How much frustration a ferromagnet on the square-hexagon-dodecagon lattice with the diameters of its hexagons survives, J = (−1, −1, J₃, −1)

Spins 1/2 sit on the infinite square-hexagon-dodecagon lattice with the diameters of its hexagons. Its 2D cell has twelve sites (A1 to A12), and A8(0,1) is A8 shifted by (0,1) cells. Each cell's 24 bonds form four symmetry classes:
class 1, J₁ = −1: A1–A12, A2–A7, A3–A11, A4–A5, A6–A10, A8–A9 (making dimers)
class 2, J₂ = −1: A1–A8(0,1), A2–A4, A3–A6(1,0), A5–A7, A9–A12(0,−1), A10–A11(−1,0) (making dimers)
class 3, J₃ > 0: A1–A2, A3–A7, A4–A10, A5–A9, A6–A8, A11–A12 (making dimers)
class 4, J₄ = −1: A1–A3, A2–A11, A4–A8, A5–A6, A7–A12, A9–A10 (diameters, making dimers)
H = Σ J Sᵢ·Sⱼ counts each bond once, with ħ = 1. Bound J₃*, the largest J₃ at which the fully polarized state is a ground state.

Bounds are rounded outwards (lower ones down, upper ones up), and a tiny safety margin can shift even round values. Gaps and percentages come from the printed bounds.

Let p₁, p₂, p₃, p₄ average the singlet projector Π = 1/4 − S·S by class. A cell's energy exceeds the polarized state's by 6p₁ + 6p₂ − 6J₃p₃ + 6p₄. Three spins obey aΠ₁₂ + bΠ₂₃ ≥ Π₁₃/(1/a + 1/b) for a, b > 0, like conductances in series. The path A1–A12–A7–A2 spans a class-3 bond. Sharing each ferromagnetic coupling among that path's symmetry copies gives 1/2 to each of its two class-1 bonds and 1 to its one class-4 bond. So J₃* ≥ 1/(2 × 2 + 1) = 1/5.

To test magnons of long wavelength, tilt the spins by small angles proportional to u = 0, 2, 1, 2, 1, 1, 1, 3, 3, 2, 2, 0 on A1, A2, A3, A4, A5, A6, A7, A8, A9, A10, A11, A12, growing by 0 and −3 per cell along the axes. A bond's Π is then proportional to (Δu)², and by class Σ(Δu)² is 4 × 1² = 4, 0, 4 × 2² = 16 and 4 × 1² = 4. So J₃* ≤ (4 + 4)/16 = 1/2 = 0.5.

Each of these optimized states lies below the polarized one for J₃ over its entry, by interval arithmetic.
state | J₃* ≤
two magnons over 3000 nearby relative positions, with Bloch phases (0°, 180°) per cell | 0.495
three magnons over 9000 nearby relative positions, with Bloch phases (0°, 0°) per cell | 0.477
24 unentangled spins, repeated by (1,0) (1,−2), with p₃ = 0.22 | 0.535
two 12-site clusters, repeated by (1,0) (1,−2), with p₃ = 0.70 | 0.450
two 12-site clusters joined by four 4-site gates, repeated by (1,0) (1,−2), with p₃ = 0.70 | 0.442
A search for compact bound states of four magnons found none that beats one magnon.

Spread the coefficients of 6p₁ + 6p₂ − 6J₃p₃ + 6p₄ over a cluster to make an operator W, perhaps with added terms whose weights cancel over equivalent places. If W ≥ 0, then summing its symmetry copies shows that no state lies below the polarized one, so J₃* ≥ J₃. Here are six of 50 clusters tried with tuned weights, each the best trade-off of bound and simplicity in its size range, except IV, picked as a weaker contrast:
I, A1 with its four neighbours and two further sites: A1, A12, A2, A8(0,1), A3, A11, A7
II, A1 with its four neighbours and four further sites: A1, A12, A2, A8(0,1), A3, A11, A7, A9(0,1), A6(1,0)
III, A1 with its four neighbours and five further sites: A1, A12, A2, A8(0,1), A3, A11, A7, A9(0,1), A4, A6(1,0)
IV, a square with its eight neighbours: A1, A12, A9(0,1), A8(0,1), A2, A11, A5(0,1), A6(0,1), A3, A7, A4(0,1), A10(0,1)
V, A1 with its four neighbours and eight further sites: A1, A12, A2, A8(0,1), A3, A11, A7, A9(0,1), A6(0,1), A4, A4(0,1), A5(0,1), A10(0,1)
VI, a square with its six neighbours and four further sites: A1, A2, A7, A3, A11, A12, A4, A5, A6(1,0), A8(0,1), A9, A10, A6, A8
The table has the best J₃ at which a search by Newton's method certified each, to 0.001, with the number of free weights in brackets.
cluster | sites | equal weights | tuned weights | added pair terms | added four-site terms | gap relative to 0.442 | seconds
I | 7 | 0.295 | 0.310 (6) | 0.311 (11) | 0.324 (44) | 27% | 0.5
II | 9 | 0.299 | 0.333 (9) | 0.335 (24) | not run | 24% | 0.9
III | 10 | 0.299 | 0.337 (10) | 0.337 (32) | not run | 24% | 2
IV | 12 | 0.323 | 0.336 (3) | 0.337 (5) | not run | 24% | 2
V | 13 | 0.329 | 0.346 (17) | 0.349 (56) | not run | 21% | 73
VI | 14 | 0.331 | 0.354 (10) | 0.355 (26) | not run | 20% | 44

At J₃ = 0.35, number the sites of VI from 1 to 14 and share out these weights evenly:
Π, class 1, total 6: 2.61 over 1–6, 4–5; 1.51 over 2–3; 0.74 over 7–8; 1.14 over 11–14, 12–13
Π, class 2, total 6: 1.86 over 1–10, 4–9; 4.14 over 2–7, 3–8
Π, class 3, total −2.1: −1.27 over 1–2, 3–4; −0.16 over 5–6; −0.57 over 7–12, 8–11; −0.1 over 13–14
Π, class 4, total 6: 1.2 over 1–4; 2.89 over 2–5, 3–6; 1.43 over 7–14, 8–13; 0.48 over 11–12
Interval Cholesky factorization proves W ≥ 0.012 outside the polarized multiplet, where it vanishes, so J₃* ≥ 0.35. The table's 0.354 comes from a separate certificate at that J₃, with the weights tuned to seven decimals.

The best lower bound is the table's entry for VI with added pair terms, whose certificate isn't printed. So 0.355 ≤ J₃* ≤ 0.442. Cluster VI closes 64% of the distance from 0.2 to 0.442. The softest single magnon found would put the threshold at 0.500, which the state of two 12-site clusters joined by four 4-site gates proves too high by at least 0.058.